Random isotopes in a harmonic two-sublattice bcc lattice: the zero-point energy

Atoms of mass 1 on the infinite two-sublattice bcc lattice (A sites at the corners of cubes and B sites at their centres) have one displacement x each. An A site (1/2 of all) has 8 neighbours, and a B site has 8 neighbours. A bond costs ½K(x_i − x_j)², with K = 1. Independently, with probability 3/4, each A atom has its mass multiplied by 9.
Bound the quantum ground-state energy per atom, e, with ħ = 1.

Bounds and ranges, including those in percent, are rounded outwards (lower ends down, upper ends up). Gaps and other percentages come from the printed bounds.

Let ξ = 1 or 1/9 be the factor on an A atom's inverse mass, so that ξ_k = ⟨ξᵏ⟩ = 1/3, 7/27, 61/243, 547/2187. With D the force-constant matrix in mass-weighted coordinates, e = ½ tr √D per atom. This is 1.387305 to 1.387345 if every ξ = 1, and 0.929499 to 0.929519 if every ξ = 1/9. It is jointly concave in the ξ's and, as a trace norm, jointly convex in their square roots. By Jensen's inequality, the uniform crystal with ξ = 1/3 gives e ≤ 1.09575, and that with ξ = 1/4 = ⟨√ξ⟩² gives e ≥ 1.04280. With Φ the force constants, D has the spectrum of D′ = √Φ M⁻¹ √Φ, which is linear in the ξ's. Raising one ξ lowers D′^(−1/2), and with it the slope of e in any other, so e is also concave in the probability. Two pure domains thus give e ≥ 1/4 × 1.387305 + 3/4 × 0.929499 ≥ 1.04395.

At most μ₀ = 1 mode per atom can have ω > 0. The moments μ_k = tr Dᵏ per atom are sums over closed walks on the atoms. Staying has the weight 8/m on A and 8/m on B, and stepping along a bond −K/m. Using one A atom j times brings a factor ξ_j:
μ₁ = 4 + 4ξ₁ = 16/3
μ₂ = 32 + 8ξ₁ + 32ξ₂ = 1160/27
μ₃ = 256 + 96ξ₁ + 96ξ₂ + 256ξ₃ = 91648/243
μ₄ = 2048 + 1024ξ₁ + 1088ξ₂ + 152ξ₁² + 1024ξ₃ + 2048ξ₄ = 7561736/2187

Now 2e sums ω over the modes, and μ_k sums ω²ᵏ. By Hölder's inequality, e ≤ ½√(μ₀μ₁) ≤ 1.1548 and e ≥ ½√(μ₁³/μ₂) ≥ 0.9395. Polynomials that are nonnegative for ω ≥ 0 and have no odd power beyond ω, summed over the modes, do better:
(ω − 1)²(ω − 3)²(ω² + 8ω + 19) = ω⁶ − 23ω⁴ + 235ω² − 384ω + 171 ≥ 0, so 768e ≤ 171μ₀ + 235μ₁ − 23μ₂ + μ₃, or e ≤ 1.0591.
ω(ω − 2)²(ω − 3)²(31ω³ + 310ω² + 1111ω + 1500) = 31ω⁸ − 842ω⁶ + 8623ω⁴ − 50004ω² + 54000ω ≥ 0, so 108000e ≥ 50004μ₁ − 8623μ₂ + 842μ₃ − 31μ₄, or e ≥ 0.9869.

Such polynomials with n double roots need the moments up to μ_2n, and the best roots are Gauss nodes. The moments are exact, from an expansion in the fluctuations of ξ with the listed number of terms.
n | μ_2n/μ_(2n−1) | terms | e ≥ | e ≤ | gap/upper bound | seconds from n − 1 to n
2 | 9.17 | 221 | 0.987 | 1.058 | 6.7% | 0.003
3 | 9.88 | 1331 | 1.0270 | 1.0464 | 1.9% | 0.008
4 | 10.6 | 7318 | 1.0397 | 1.0451 | 0.52% | 0.02
5 | 11.1 | 39038 | 1.04234 | 1.04476 | 0.23% | 0.1
6 | 11.6 | 200664 | 1.04281 | 1.04447 | 0.16% | 0.6
7 | 11.9 | 1027656 | 1.04317 | 1.04430 | 0.11% | 4
The moments haven't caught up with the lower bound from uniform crystals, and 1.04395 ≤ e ≤ 1.04430.

The random mixture lies at most 0.034% above two pure domains. At other probabilities, with n = 6 or the domains for the lower bound:
probability | μ₁ | μ₂ | e ≥ | e ≤ | excess over domains
0.1 | 344/45 | 27592/405 | 1.341524 (domains) | 1.341796 | at most 0.021%
0.25 | 64/9 | 5048/81 | 1.27285 (domains) | 1.27329 | at most 0.035%
0.5 | 56/9 | 4264/81 | 1.15840 (domains) | 1.15899 | at most 0.051%
0.9 | 4.8 | 1672/45 | 0.975279 (domains) | 0.975565 | at most 0.030%